Sums of squares for a spin-½ chain with XIZ, ZIX, XYY, YYX and YY terms

Each site n ∈ ℤ has a spin ½, with Pauli matrices Xₙ, Yₙ, Zₙ, and

H = Σₙ [XₙZₙ₊₂ + ZₙXₙ₊₂ − 1.5 (XₙYₙ₊₁Yₙ₊₂ + YₙYₙ₊₁Xₙ₊₂) − YₙYₙ₊₁].

Bound the ground-state energy per site, e, by writing H as a constant plus squares.

Bounds are rounded outwards (lower ones down, upper ones up). Gaps come from the printed numbers.

Term by term, e ≥ −6. Anticommuting terms do better, with a term shared among its translates where that helps: (0.5X₁Z₃ − 0.5X₁Y₂Y₃ − 0.5X₂Y₃Y₄ + 0.5X₃Z₅ − 0.5X₃Y₄Y₅)² = 1.25 and (0.5Z₁X₃ − 0.75Y₁Y₂X₃ − 0.75Y₂Y₃X₄ + 0.5Z₃X₅ − Y₃Y₄)² = 2.625, so e ≥ −√1.25 − √2.625 ≥ −2.739.

A square A†A has a nonnegative mean, and a Pauli string's lies in [−1, 1]. Write ≃ for equality once summed over translates.
A = 7 − X₃ − 3Y₃Y₄ + 2Z₁X₃ + 3Z₃X₅ − 3Y₁Y₂X₃ − 3Y₂Y₃X₄ − 2Y₃Y₄X₅ has A†A = 94 − 4Z₁ − 14X₃ + 12X₅ + 6Y₁Y₂ − 42Y₃Y₄ + 28Z₁X₃ + 42Z₃X₅ − 42Y₁Y₂X₃ − 42Y₂Y₃X₄ − 28Y₃Y₄X₅ ≃ 94 − 2X₁ − 4Z₁ − 36Y₁Y₂ + 70Z₁X₃ − 112Y₁Y₂X₃.
B = 11 − X₃ + Z₃ − 4Y₂Y₃ + 4X₁Z₃ + 4X₃Z₅ − 3X₁Y₂Y₃ − 5X₂Y₃Y₄ − 4X₃Y₄Y₅ has B†B = 221 + 32X₁ − 22X₃ + 22Z₃ − 8Z₅ − 88Y₂Y₃ + 8Y₄Y₅ + 88X₁Z₃ + 88X₃Z₅ − 66X₁Y₂Y₃ − 110X₂Y₃Y₄ − 88X₃Y₄Y₅ ≃ 221 + 10X₁ + 14Z₁ − 80Y₁Y₂ + 176X₁Z₃ − 264X₁Y₂Y₃.
The summand of H is then ≃ 0.0134 A†A + 0.00568 B†B − 2.51488 − 0.03 X₁ − 0.02592 Z₁ − 0.0632 Y₁Y₂ + 0.00032 X₁Z₃ + 0.062 Z₁X₃ − 0.00048 X₁Y₂Y₃ + 0.0008 Y₁Y₂X₃, so e ≥ −2.6976, after subtracting the sizes of the leftover strings.

Matrix-product states of bond dimension χ give e ≤ −2.149 (χ = 2), −2.270 (χ = 4), −2.300 (χ = 8), −2.302 (χ = 16) and −2.303 (χ = 32). From its unrounded means, the best has ⟨A†A⟩ = 10.1 and ⟨B†B⟩ = 24.1. With their weights these contribute 0.135 + 0.137 = 0.272 to its excess of about 0.395 over −2.6976, and the leftover strings the rest. The best product state found has −1.975, which puts the correlation energy at about 0.328. Gaps to −2.303 below are fractions of that.

A semidefinite program finds the best squares built from all strings, of limited length, in a window of sites, with leftover terms of H bounded by their size:

most factors | most sites spanned | window | strings | e ≥ | gap | time
1 | 1 | 4 | 13 | −6 | 11× | 0.02 s
1 | 1 | 12 | 37 | −6 | 11× | 0.03 s
2 | 2 | 4 | 40 | −3.019 | 218% | 0.03 s
2 | 2 | 10 | 112 | −2.825 | 159% | 0.4 s
2 | 3 | 6 | 100 | −2.516 | 65% | 0.3 s
3 | 3 | 4 | 112 | −2.890 | 179% | 0.2 s
3 | 3 | 6 | 208 | −2.400 | 30% | 2 s
2 | 3 | 10 | 184 | −2.482 | 55% | 2 s

So −2.400 ≤ e ≤ −2.303. The lower bound comes from the row (3, 3, 6), by a separate certificate that is not printed. The row (2, 3, 6) falls from −2.516 to −2.712 when the squares may not use Yₙ anywhere, −2.586 without XₙYₙ₊₂, −2.586 without YₙXₙ₊₂, −2.579 without ZₙZₙ₊₂, −2.569 without XₙXₙ₊₂, −2.559 without YₙXₙ₊₁, −2.559 without XₙYₙ₊₁ and −2.554 without Zₙ. Other strings, which it uses no more than these, were not tested.

uncertified mean | best row's optimum | trial state
XₙZₙ₊₂ | −0.340 | −0.297
ZₙXₙ₊₂ | −0.340 | −0.297
XₙYₙ₊₁Yₙ₊₂ | 0.410 | 0.391
YₙYₙ₊₁Xₙ₊₂ | 0.410 | 0.391
YₙYₙ₊₁ | 0.491 | 0.537
Xₙ | 0.399 | 0.478
Zₙ | −0.175 | −0.238